Supersymmetric fermions on a graph of seven sites and ten bonds

Spinless fermions may not occupy both ends of a bond, and the bonds are 1–2, 1–3, 2–4, 2–5, 2–6, 3–5, 3–6, 3–7, 4–6, 6–7. Pᵢ projects on the states with all neighbours of i empty, and H = Σᵢ λᵢ²Pᵢ + Σ λᵢλⱼ(Pᵢc†ᵢcⱼPⱼ + h.c.), the second sum over bonds. Find the lowest eigenvalue E₀, and the particle numbers N at which it occurs, for
  (a) λ = (1, 3, 3, 3, 1, 1, 1)
  (b) λ = (1, 1, 1, 1, 1, 1, 1)
  (c) λ = (1, 1, 1, 1, 1, 3, 1)
  (d) λ = (1, 1, 1, 2, 1, 1, 1)

(a) Q = Σ λᵢcᵢPᵢ has Q² = 0 and QQ† + Q†Q = H. So H ≥ 0, and Q pairs every state of positive energy with one of the other parity. Counting configurations by N gives Witten's index 1 − 7 + 11 − 5 + 1 = 1, so E₀ = 0. With kets listing the occupied sites, created in ascending order, Q|i⟩ = λᵢ|∅⟩ and
  Q|14⟩ = −3|1⟩ + |4⟩; Q|15⟩ = −|1⟩ + |5⟩; Q|16⟩ = −|1⟩ + |6⟩; Q|17⟩ = −|1⟩ + |7⟩; Q|23⟩ = −3|2⟩ + 3|3⟩; Q|27⟩ = −|2⟩ + 3|7⟩; Q|34⟩ = −3|3⟩ + 3|4⟩; Q|45⟩ = −|4⟩ + 3|5⟩; Q|47⟩ = −|4⟩ + 3|7⟩; Q|56⟩ = −|5⟩ + |6⟩; Q|57⟩ = −|5⟩ + |7⟩
  Q|145⟩ = |14⟩ − 3|15⟩ + |45⟩; Q|147⟩ = |14⟩ − 3|17⟩ + |47⟩; Q|156⟩ = |15⟩ − |16⟩ + |56⟩; Q|157⟩ = |15⟩ − |17⟩ + |57⟩; Q|457⟩ = |45⟩ − |47⟩ + 3|57⟩
  Q|1457⟩ = −|145⟩ + |147⟩ − 3|157⟩ + |457⟩
On N = 1 to 4, Q has the ranks 1, 6, 4, 1, whatever the λ, as rescaling each ket by the product of its λᵢ shows. A sector has as many zero-energy states as configurations, minus the ranks of Q into it and out of it. At N = 2 the number of zero-energy states is 11 − 6 − 4 = 1, namely −|14⟩ + 3|17⟩ + 4|23⟩ − 12|27⟩ + 4|34⟩ + |45⟩ + 10|47⟩ + 3|57⟩. On that state Q gives the coefficients 3 − 3 on |1⟩, −12 + 12 on |2⟩, 12 − 12 on |3⟩, −1 + 12 − 1 − 10 on |4⟩, 3 − 3 on |5⟩, 3 − 36 + 30 + 3 on |7⟩, and Q† gives −1 + 1 on |145⟩, −1 − 9 + 10 on |147⟩, −3 + 3 on |157⟩, 1 − 10 + 9 on |457⟩. All these sums vanish. So E₀ = 0, and it occurs only at N = 2.

(b) Now
  Q|14⟩ = −|1⟩ + |4⟩; Q|15⟩ = −|1⟩ + |5⟩; Q|16⟩ = −|1⟩ + |6⟩; Q|17⟩ = −|1⟩ + |7⟩; Q|23⟩ = −|2⟩ + |3⟩; Q|27⟩ = −|2⟩ + |7⟩; Q|34⟩ = −|3⟩ + |4⟩; Q|45⟩ = −|4⟩ + |5⟩; Q|47⟩ = −|4⟩ + |7⟩; Q|56⟩ = −|5⟩ + |6⟩; Q|57⟩ = −|5⟩ + |7⟩
  Q|145⟩ = |14⟩ − |15⟩ + |45⟩; Q|147⟩ = |14⟩ − |17⟩ + |47⟩; Q|156⟩ = |15⟩ − |16⟩ + |56⟩; Q|157⟩ = |15⟩ − |17⟩ + |57⟩; Q|457⟩ = |45⟩ − |47⟩ + |57⟩
  Q|1457⟩ = −|145⟩ + |147⟩ − |157⟩ + |457⟩
On N = 1 to 4, Q has the ranks 1, 6, 4, 1. At N = 2 the number of zero-energy states is 11 − 6 − 4 = 1, namely −|14⟩ + |17⟩ + 4|23⟩ − 4|27⟩ + 4|34⟩ + |45⟩ + 2|47⟩ + |57⟩. On that state Q gives the coefficients 1 − 1 on |1⟩, −4 + 4 on |2⟩, 4 − 4 on |3⟩, −1 + 4 − 1 − 2 on |4⟩, 1 − 1 on |5⟩, 1 − 4 + 2 + 1 on |7⟩, and Q† gives −1 + 1 on |145⟩, −1 − 1 + 2 on |147⟩, −1 + 1 on |157⟩, 1 − 2 + 1 on |457⟩. All these sums vanish. So E₀ = 0, and it occurs only at N = 2.

(c) Now
  Q|14⟩ = −|1⟩ + |4⟩; Q|15⟩ = −|1⟩ + |5⟩; Q|16⟩ = −3|1⟩ + |6⟩; Q|17⟩ = −|1⟩ + |7⟩; Q|23⟩ = −|2⟩ + |3⟩; Q|27⟩ = −|2⟩ + |7⟩; Q|34⟩ = −|3⟩ + |4⟩; Q|45⟩ = −|4⟩ + |5⟩; Q|47⟩ = −|4⟩ + |7⟩; Q|56⟩ = −3|5⟩ + |6⟩; Q|57⟩ = −|5⟩ + |7⟩
  Q|145⟩ = |14⟩ − |15⟩ + |45⟩; Q|147⟩ = |14⟩ − |17⟩ + |47⟩; Q|156⟩ = 3|15⟩ − |16⟩ + |56⟩; Q|157⟩ = |15⟩ − |17⟩ + |57⟩; Q|457⟩ = |45⟩ − |47⟩ + |57⟩
  Q|1457⟩ = −|145⟩ + |147⟩ − |157⟩ + |457⟩
On N = 1 to 4, Q has the ranks 1, 6, 4, 1. At N = 2 the number of zero-energy states is 11 − 6 − 4 = 1, namely −|14⟩ + |17⟩ + 4|23⟩ − 4|27⟩ + 4|34⟩ + |45⟩ + 2|47⟩ + |57⟩. On that state Q gives the coefficients 1 − 1 on |1⟩, −4 + 4 on |2⟩, 4 − 4 on |3⟩, −1 + 4 − 1 − 2 on |4⟩, 1 − 1 on |5⟩, 1 − 4 + 2 + 1 on |7⟩, and Q† gives −1 + 1 on |145⟩, −1 − 1 + 2 on |147⟩, −1 + 1 on |157⟩, 1 − 2 + 1 on |457⟩. All these sums vanish. So E₀ = 0, and it occurs only at N = 2.

(d) Now
  Q|14⟩ = −2|1⟩ + |4⟩; Q|15⟩ = −|1⟩ + |5⟩; Q|16⟩ = −|1⟩ + |6⟩; Q|17⟩ = −|1⟩ + |7⟩; Q|23⟩ = −|2⟩ + |3⟩; Q|27⟩ = −|2⟩ + |7⟩; Q|34⟩ = −2|3⟩ + |4⟩; Q|45⟩ = −|4⟩ + 2|5⟩; Q|47⟩ = −|4⟩ + 2|7⟩; Q|56⟩ = −|5⟩ + |6⟩; Q|57⟩ = −|5⟩ + |7⟩
  Q|145⟩ = |14⟩ − 2|15⟩ + |45⟩; Q|147⟩ = |14⟩ − 2|17⟩ + |47⟩; Q|156⟩ = |15⟩ − |16⟩ + |56⟩; Q|157⟩ = |15⟩ − |17⟩ + |57⟩; Q|457⟩ = |45⟩ − |47⟩ + 2|57⟩
  Q|1457⟩ = −|145⟩ + |147⟩ − 2|157⟩ + |457⟩
On N = 1 to 4, Q has the ranks 1, 6, 4, 1. At N = 2 the number of zero-energy states is 11 − 6 − 4 = 1, namely −|14⟩ + 2|17⟩ + 14|23⟩ − 14|27⟩ + 7|34⟩ + |45⟩ + 5|47⟩ + 2|57⟩. On that state Q gives the coefficients 2 − 2 on |1⟩, −14 + 14 on |2⟩, 14 − 14 on |3⟩, −1 + 7 − 1 − 5 on |4⟩, 2 − 2 on |5⟩, 2 − 14 + 10 + 2 on |7⟩, and Q† gives −1 + 1 on |145⟩, −1 − 4 + 5 on |147⟩, −2 + 2 on |157⟩, 1 − 5 + 4 on |457⟩. All these sums vanish. So E₀ = 0, and it occurs only at N = 2.